The hyperfine ground state of a donor with 35 nuclei

A spin 1/2, S₁, has H = Σ A S₁·I (model values, MHz) with 1 × ³¹P (I = 1/2, A = 60), 2 × ²⁹Si (I = 1/2, A = 40), 2 × ²⁹Si (I = 1/2, A = 15), 6 × ²⁹Si (I = 1/2, A = 10), 6 × ²⁹Si (I = 1/2, A = 6), 6 × ²⁹Si (I = 1/2, A = 5) and 12 × ²⁹Si (I = 1/2, A = 1). Bound the lowest energy E₀.

Bounds are rounded outwards (lower ones down, upper ones up), term by term in the sums for δ. Errors come from the printed bounds.

E₀ is at least the sum of the minima of H's parts, and for spins a ≤ b a dot product lies between −a(b+1) and ab. Nucleus by nucleus, E₀ ≥ −60×(1/2)×(1/2 + 1) − 2×40×(1/2)×(1/2 + 1) − 2×15×(1/2)×(1/2 + 1) − 6×10×(1/2)×(1/2 + 1) − 6×6×(1/2)×(1/2 + 1) − 6×5×(1/2)×(1/2 + 1) − 12×1×(1/2)×(1/2 + 1) = −231.

Call the groups' total spins S₂ to S₈. A star of bonds has no sign problem, so by Perron–Frobenius the ground state has each at its largest size, K = 1/2 for S₂, 2×1/2 = 1 for S₃, 2×1/2 = 1 for S₄, 6×1/2 = 3 for S₅, 6×1/2 = 3 for S₆, 6×1/2 = 3 for S₇ and 12×1/2 = 6 for S₈. Lieb–Mattis gives its total spin, S = |1/2 + 1 + 1 + 3 + 3 + 3 + 6 − 1/2| = 17. The collinear state gives E₀ ≤ −(1/2)×(60×1/2 + 40×1 + 15×1 + 10×3 + 6×3 + 5×3 + 1×6) = −77, and group by group E₀ ≥ −60×(1/2)×(1/2 + 1) − 40×(1/2)×(1 + 1) − 15×(1/2)×(1 + 1) − 10×(1/2)×(3 + 1) − 6×(1/2)×(3 + 1) − 5×(1/2)×(3 + 1) − 1×(1/2)×(6 + 1) = −145.5.

Slice the couplings into nested layers, each with one coupling to a sum of spins S(…):
  20 S₁·S₂ ≥ −20×(1/2)×(1/2 + 1) = −15
  25 S₁·S(2,3) ≥ −25×(1/2)×(3/2 + 1) = −31.25
  5 S₁·S(2,3,4) ≥ −5×(1/2)×(5/2 + 1) = −8.75
  4 S₁·S(2,3,4,5) ≥ −4×(1/2)×(11/2 + 1) = −13
  S₁·S(2…6) ≥ −1×(1/2)×(17/2 + 1) = −4.75
  4 S₁·S(2…7) ≥ −4×(1/2)×(23/2 + 1) = −25
  S₁·S(2…8) ≥ −1×(1/2)×(35/2 + 1) = −9.25
So E₀ ≥ −107.

For spin 1/2 and A > 0 the ground state has every group up and the central spin down, mixed with single flip-flops. Its energy is −ΣAK/2 − δ, where the secular equation reads δ = Σ A²K/(2ΣAK + 2δ − A). Here 2ΣAK = 308 and A²K = 60²×1/2 = 1800, 40²×1 = 1600, 15²×1 = 225, 10²×3 = 300, 6²×3 = 108, 5²×3 = 75, 1²×6 = 6. The right side falls with δ, so upper and lower bounds alternate, starting from half the largest A:
  δ ≤ 30 gives δ ≥ 1800/308 + 1600/328 + 225/353 + 300/358 + 108/362 + 75/363 + 6/367 ≥ 5.84 + 4.87 + 0.63 + 0.83 + 0.29 + 0.2 + 0.01 = 12.67
  δ ≥ 12.67 gives δ ≤ 1800/273.34 + 1600/293.34 + 225/318.34 + 300/323.34 + 108/327.34 + 75/328.34 + 6/332.34 ≤ 6.59 + 5.46 + 0.71 + 0.93 + 0.33 + 0.23 + 0.02 = 14.27
  δ ≤ 14.27 gives δ ≥ 1800/276.54 + 1600/296.54 + 225/321.54 + 300/326.54 + 108/330.54 + 75/331.54 + 6/335.54 ≥ 6.509 + 5.395 + 0.699 + 0.918 + 0.326 + 0.226 + 0.017 = 14.09
  δ ≥ 14.09 gives δ ≤ 1800/276.18 + 1600/296.18 + 225/321.18 + 300/326.18 + 108/330.18 + 75/331.18 + 6/335.18 ≤ 6.518 + 5.403 + 0.701 + 0.92 + 0.328 + 0.227 + 0.018 = 14.115
So E₀ ≥ −(308/4 + 14.115) = −91.115, and E₀ ≤ −91.09.

From above, couple spins of sizes a and b to c (a ⊗ b → c), step by step. In a coupled state Sᵢ acts as gᵢS(X) (projection theorem), with g = 1 at first. Joining X to Y adds the energy G times the product S(X)·S(Y), where G = Σ A gᵢgⱼ over the bonds between them:
  Align S(2,3,4,5) to 11/2: g = 1/11 for spin 1/2, 2/11 for spin 1 and 6/11 for spin 3.
  Align S(6,7,8) to 12: g = 1/4 for spin 3 and 1/2 for spin 6.
  S₁ with S(2,3,4,5), 1/2 ⊗ 11/2 → 5: product (30 − 0.75 − 35.75)/2 = −3.25, G = 60×(1/11) + 40×(2/11) + 15×(2/11) + 10×(6/11) = 230/11, energy −1495/22; g scales by (0.75 − 3.25)/30 = −1/12 and 13/12.
  S(1…5) with S(6,7,8), 5 ⊗ 12 → 17: product (306 − 30 − 156)/2 = 60, G = 6×(−1/12)×(1/4) + 5×(−1/12)×(1/4) + 1×(−1/12)×(1/2) = −13/48, energy −16.25.
So E₀ ≤ −1495/22 − 16.25 = −3705/44, with S = 17.

Diagonalizing 8 states certifies −91.1095 ≤ E₀ ≤ −91.1094 MHz. Measured from the upper end, and relative to the 14.1094 that it gains below the collinear state, the errors are 991% for nuclei, 385% for groups, 113% for layers, 0.040% for δ's lower bound on E₀ and 49% for the coupled state. At total Sᶻ = 17, ⟨Sᶻ⟩ ≈ −0.411 for S₁, 0.457 for S₂, 0.967 for S₃, 0.996 for S₄, 2.995 for S₅, 2.998 for S₆, 2.999 for S₇ and 6.000 for S₈, which add up to it apart from rounding.